A moment bootstrap for the Hubbard model on the Bernal bilayer of honeycomb lattices at n = 1

Spin-½ electrons move on an infinite two-dimensional lattice with sites A, B, C and D in each cell. Each cell's bonds, with the far end's cell offset in brackets, are of two types:
  α (in the layers): A–B, C–D, B–A(1,0), D–C(1,0), B–A(0,1), D–C(0,1), with t = 1
  β (between the layers): B–C, with t = 0.25
Coordination numbers are 3 for A and D, and 4 for B and C.

  H = −Σ_bonds t T_ij + Σ_sites (U/2) q_i²,

with T_ij = Σ_σ (c†_iσ c_jσ + h.c.) and q_i = n_i − 1. Here U = 10. There is n = 1 electron per site, and e is the ground-state energy per site. Which families of operators raise the lower bound on e most?

Bounds on e are rounded outwards (lower ones down, upper ones up). Gaps and percentages come from the rounded bounds.

For any operators O_a, the matrix ⟨O_a† O_b⟩ is positive semidefinite. The expectation values (moments) of a ground state averaged over the symmetries of H, particle–hole included, obey this. So the least energy of all symmetric moments that do, and that have the given density, is a lower bound, which a sum of squares certifies. Sites are named by position, so B10 is site B of cell (1,0). The equations of motion
  [c↑(A11), H] = −[c↑(B01) + c↑(B10) + c↑(B11)] + 10(n↓(A11) − ½) c↑(A11),
  [c↑(B00), H] = −[c↑(A00) + c↑(A01) + c↑(A10)] + 10(n↓(B00) − ½) c↑(B00) − 0.25 c↑(C00)
suggest which O to try.

Positive density matrices on single bonds, kept throughout, give e ≥ −1.5020. At that optimum the amplitudes g = ⟨c†_i↑ c_j↑⟩ around site B have Σg² = 4 × 0.3904² ≈ 0.610, above Pauli's limit ⟨n↑⟩(1 − ⟨n↑⟩) = 0.500 × 0.500 ≈ 0.250. Operators are taken from windows: those of radius 0 to 2, counted in bonds, around the sites B00 A01 B01 A10 B10 A11 hold 6, 15 and 37 sites. Taking as O every c_i and c†_i in the largest window gives −1.2275. That optimum has Σg² = 3 × 0.263² + 0.091² ≈ 0.216. The site is empty, spin up, spin down or doubly occupied with probabilities 0.037, 0.463, 0.463 and 0.037, for which Cauchy–Schwarz allows 0.463(√0.037 + √0.037)² ≈ 0.069, so no state has these moments. Adding b_iσ = (2n_i,−σ − 1)c_iσ gives −0.5214. With windows of radius 0, 1 and 2 this bound is −0.8242, −0.5252 and −0.5214.

Upper bounds come from trial states. Uncorrelated sites, filled at random so as to minimize just the on-site terms, have energy 0. A Hartree–Fock state (local spins up to 0.47, hardly any net spin) gives e ≤ −0.2971. Separate strips holding 6/7 of the bonds, in matrix-product states of bond dimension 120, give e ≤ −0.3011. A gap is the distance from a lower bound to −0.3011, relative to the energy 0.3011 gained over the uncorrelated sites.

Each round now tries every remaining family and keeps the best. One-site operators fill the window of radius 2, and the others that of radius 1, which has 15 bonds. Here a pair i, j is a bond; a triple i, j, k is any three connected sites; l is two bonds from i; S is the spin. Adjoints and all spin components are included. The 4-site ρ is the density matrix of the sites B00 C00 D00 A01. A ground state also has ⟨[H, O]⟩ = 0, which is tried for number-conserving O of low degree whose equation needs no new moments. Trials above a size limit were skipped. Each entry is the rise of the rounded lower bound, in percent of the distance 0.2203 from −0.5214 to the upper bound, and 0 stands for anything under 0.05.
family | new moments at first | round 1 | round 2 | round 3 | round 4
{n_i, n_i², S_i, c†_i c_j} | 209 | 0 | 0 | 0 | 0
{c_i c_i, c_i c_j} | 66 | 0 | 0 | 0 | 0
q_i c_j | 120 | 12.6 | 0.3 | 0.2 | 0.2
S_i c_j | 142 | 42.7 | kept | kept | kept
c†_i c_j c_j | 119 | 1.9 | 0.1 | 0.1 | 0.1
S_i S_j | 45 | 0 | 0 | 0 | 0
q_i q_j | 19 | 0 | 0 | 0 | 0
S_i b_j | 142 | 33.1 | 10.4 | kept | kept
c†_i c_j c_k | 1188 | 5.9 | not tried | not tried | not tried
c_i c_l | 134 | 0 | 0 | 0 | 0
S_i c_l | 349 | 6.7 | 5.7 | 5.9 | kept
S_i S_l | 160 | 0 | 0 | 0 | 0
4-site ρ | 264 | 0 | 0.1 | 0.1 | 0
⟨[H, O]⟩ = 0 | 0 | 0 | 0 | 0 | 0
Most of what S_i b_j offered in round 1 is also supplied by S_i c_j. Most of what q_i c_j offered in round 1 is also supplied by S_i c_j.

In the ladder each row adds to those above it. The last columns are some uncertified means at one optimum. Sums and limits use their unrounded values.
added | moments | largest matrix | seconds for this solve alone | lower bound | gap | q_i² on A and D | q_i² on B and C | T_ij on α | S_i·S_j on α | S_i·S_j on β | Σg² | its Cauchy–Schwarz limit
bonds only | 14 | 4 | <0.1 | −1.5020 | 399% | 0.188 | 0.188 | 1.562 | −0.609 | −0.609 | 0.610 | 0.152
c_i | 32 | 37 | <0.1 | −1.2275 | 308% | 0.075 | 0.075 | 1.053 | −0.694 | −0.379 | 0.216 | 0.069
b_i | 76 | 74 | <0.1 | −0.5214 | 73% | 0.079 | 0.081 | 0.608 | −0.497 | −0.302 | 0.071 | 0.074
S_i c_j | 218 | 104 | 0.2 | −0.4274 | 42% | 0.079 | 0.080 | 0.545 | −0.359 | −0.151 | 0.057 | 0.074
S_i b_j | 442 | 134 | 0.8 | −0.4045 | 34% | 0.077 | 0.078 | 0.523 | −0.374 | −0.149 | 0.052 | 0.072
S_i c_l | 1128 | 194 | 4 | −0.3916 | 30% | 0.076 | 0.077 | 0.511 | −0.355 | −0.050 | 0.050 | 0.071
q_i c_j | 1421 | 224 | 6 | −0.3911 | 30% | 0.075 | 0.076 | 0.510 | −0.355 | −0.046 | 0.049 | 0.071
A spin with four neighbours has Σ_j S_i·S_j ≥ −1.5. In the row 'b_i', site B holds a spin with probability 0.920, which allows −1.380, yet the sum is −1.792. The later rows respect this to 0.01 at that site.

From the bound −0.3911 after round 4, leaving out b_i costs 0.1412; c_i costs 0.1260; S_i b_j costs 0.0232; S_i c_j costs 0.0182; S_i c_l costs 0.0130; q_i c_j costs 0.0005.

The gap 0.0900 of the best bound splits among the terms of H by the difference of their uncertified means:
term | coefficient per site | mean in the bound | in the best trial state | part of the gap
q_i² on A and D | 2.5 | 0.07547 | 0.05446 | −0.0525
q_i² on B and C | 2.5 | 0.07645 | 0.05532 | −0.0528
T_ij on α bonds | −1.5 | 0.50979 | 0.38052 | 0.1939
T_ij on β bonds | −0.0625 | 0.09835 | 0.07787 | 0.0013
These approximate parts add up to 0.0899.

Result: −0.3911 ≤ e ≤ −0.3011, a gap of 30%. The best mean-field energy found, −0.2971, is too high by 0.0040 to 0.0940.